Bounds on the magnetization of the extended Hubbard model on a chain with four-rings, hexagons and four sites per cell at n = 3/4

Spin-½ electrons move on an infinite one-dimensional lattice with sites A, B, C and D in each cell. Each cell's bonds, with the far end's cell offset in brackets, are of four types:
  α: A–B, B–D(1)
  β: A–C, D–C(1)
  γ: A–D
  δ: B–B(1)
Coordination numbers are 3 for A and D, 4 for B, and 2 for C.

  H = Σ_bonds [−t T_ij + V n_i n_j] + Σ_sites U d_i,

with T_ij = Σ_σ (c†_iσ c_jσ + h.c.), n_i = n_i↑ + n_i↓ and d_i = n_i↑ n_i↓. Here t = 1, V = −0.5 and U = 16. There are n = 3/4 electrons per site, or 3 per cell. Let m be twice the total Sᶻ per site, and e(m) the lowest energy per site at that m. How large can m be in a ground state, with and without a field term −b m?

Bounds are rounded outwards (lower ones down, upper ones up), the lines' intercepts down and trial values Φ up; a tiny safety margin can shift even round values. Percentages come from the printed numbers, and the percentage of saturation is rounded up.

Lower bounds come from Anderson's argument. In a symmetry-averaged state equivalent terms have equal means, so one cell of H − μ Σ n_i − 2bSᶻ has the same mean as any cluster operator h with the same total coefficient for each type of term. That mean is at least the lowest level of h over all particle numbers, or the sum of these if several clusters share h. The equivalent sites are A ~ D. The coefficients are optimized on the sites B0 A1 B1 D1 (I) and A0 B0 D0 C1 (II), and then on A0 B0 D0 A1 B1 C1 D1, there with T_ij and S_i·S_j allowed on further pairs (S_i the spin at i), in 6 s a point. Sites are named by position, so B1 is site B of cell 1. Upper bounds are from matrix-product states of bond dimension up to 56. The gap between the two is given relative to the energy 0.667 that the lowest trial state gains over uncorrelated sites, filled at random so as to minimize just the on-site terms. These have energy −0.422.

At m = 1/12, with sites numbered from 1 as listed, the coefficients on four sites, at μ = 0.17 and b = 0.01, round to
  h on I = −1.9(T_14 + T_23)/2 − 0.8 T_24 − T_13 + 16.22(d_2 + d_4)/2 + 15.61(d_1 + d_3)/2 − 0.81(n_1 n_4 + n_2 n_3)/2 + 0.04 n_2 n_4 − 0.5 n_1 n_3 − 1.18(n_2 + n_4)/2 − 0.29(n_1 + n_3)/2 + 0.02(Sᶻ_2 + Sᶻ_4)/2 − 0.03(Sᶻ_1 + Sᶻ_3)/2.
  h on II = −0.1 T_12 − 2 T_34 − 0.2 T_13 + 0.93 d_1 + 14.85 d_3 + 0.39 d_2 + 16 d_4 − 0.19 n_1 n_2 − n_3 n_4 − 0.54 n_1 n_3 + 0.45 n_1 + 0.39 n_3 + 0.12 n_2 − 0.17 n_4 − 0.02 Sᶻ_1 − 0.04 Sᶻ_3 + 0.01 Sᶻ_2 − 0.02 Sᶻ_4.
With 0, 1, 2, … electrons the lowest levels are about 0.00, −2.23, −3.862, −3.864, −3.864, 2.03, 8.00, 15.57, 23.81 on I; 0.00, −1.931, −1.930, −1.930, −1.931, −1.60, −1.09, 11.65, 26.83 on II. The proved minima give e ≥ [−3.8643 − 1.9313 + 0.17 × 3 + 0.01 × 1/3]/4 ≥ −1.321.

At m = 7/12, the coefficients on four sites, at μ = 0.49 and b = 0.38, round to
  h on I = −1.9(T_14 + T_23)/2 − 0.88 T_24 − T_13 + 13.57(d_2 + d_4)/2 + 15.93(d_1 + d_3)/2 − 0.76(n_1 n_4 + n_2 n_3)/2 − 1.08 n_2 n_4 − 0.5 n_1 n_3 + 0.78(n_2 + n_4)/2 − 0.67(n_1 + n_3)/2 − 0.51(Sᶻ_2 + Sᶻ_4)/2 − 0.71(Sᶻ_1 + Sᶻ_3)/2.
  h on II = −0.1 T_12 − 2 T_34 − 0.12 T_13 + 1.23 d_1 + 17.2 d_3 + 0.07 d_2 + 16 d_4 − 0.24 n_1 n_2 − n_3 n_4 + 0.58 n_1 n_3 − 0.48 n_1 − 1.28 n_3 + 0.18 n_2 − 0.49 n_4 − 0.07 Sᶻ_1 − 0.94 Sᶻ_3 − 0.05 Sᶻ_2 − 0.76 Sᶻ_4.
The levels are about 0.00, −2.12, −3.36, −3.436, −3.436, 1.51, 6.53, 12.90, 20.36 on I; 0.00, −3.36, −3.679, −3.677, −3.677, −3.648, −2.75, 10.83, 27.72 on II. The proved minima give e ≥ [−3.4358 − 3.6788 + 0.49 × 3 + 0.38 × 7/3]/4 ≥ −1.190.

The table's other lower bounds, including all those on 7 sites, come from separate certificates that are not shown. Unless stated otherwise, what follows uses the better lower bound in each row. Full polarization is m = 3/4. Each certificate holds at every m, as a line of slope b below e(m).
m | lower bound, 4 sites | lower bound, 7 sites | upper bound | gap | the better bound's line
0 | −1.321 | −1.181 | −1.089 | 14% | −1.181
1/12 | −1.321 | −1.181 | −1.088 | 14% | −1.181
1/4 | −1.309 | −1.179 | −1.084 | 14% | −1.196 + 0.068m
5/12 | −1.252 | −1.143 | −1.042 | 15% | −1.275 + 0.315m
1/2 | −1.221 | −1.116 | −1.019 | 15% | −1.284 + 0.335m
7/12 | −1.190 | −1.085 | −0.996 | 13% | −1.33 + 0.419m
3/4 | −1.126 | −0.974 | −0.937 | 5.5% | –
At full polarization any large enough b will do, so no line is listed.

Without a field, no line may lie above a trial energy at the ground state's m. Here the state with m = 0 reaches −1.089, so m ≤ (−1.089 + 1.330)/0.419 ≤ 0.58. That is 78% of saturation at most. By convexity and spin reversal e(0) is the minimum, so full polarization costs at least −0.974 + 1.089 = 0.115 and at most −0.937 + 1.181 = 0.244 per site. To beat the state with m = 1/4, saturation needs b ≥ (−0.974 + 1.084)/0.5 ≥ 0.220.

In a field, m minimizes e − bm. A line a + sm and a trial value Φ of e − bm then require a + (s − b)m ≤ Φ.
  At b = 0.08 the state with m = 1/4 reaches −1.104, so m ≤ (−1.104 + 1.330)/(0.419 − 0.08) ≤ 0.67.
  At b = 0.34 the state with m = 7/12 reaches −1.194, so m ≥ (−1.194 + 1.181)/(0 − 0.34) ≥ 0.03.
  At b = 0.16 or 0.26 the table's lines give no useful limit on m.

Convexity also brackets the field that holds a given m between chords (lower limits under 0.01 are left out):
  m = 1/12: b ≤ (−0.937 + 1.181)/(2/3) ≤ 0.37
  m = 1/4: b ≤ (−0.937 + 1.179)/0.5 ≤ 0.49
  m = 5/12: b ≤ (−0.937 + 1.143)/(1/3) ≤ 0.62
  m = 1/2: b ≤ (−0.937 + 1.116)/0.25 ≤ 0.72
  m = 7/12: b ≤ (−0.937 + 1.085)/(1/6) ≤ 0.89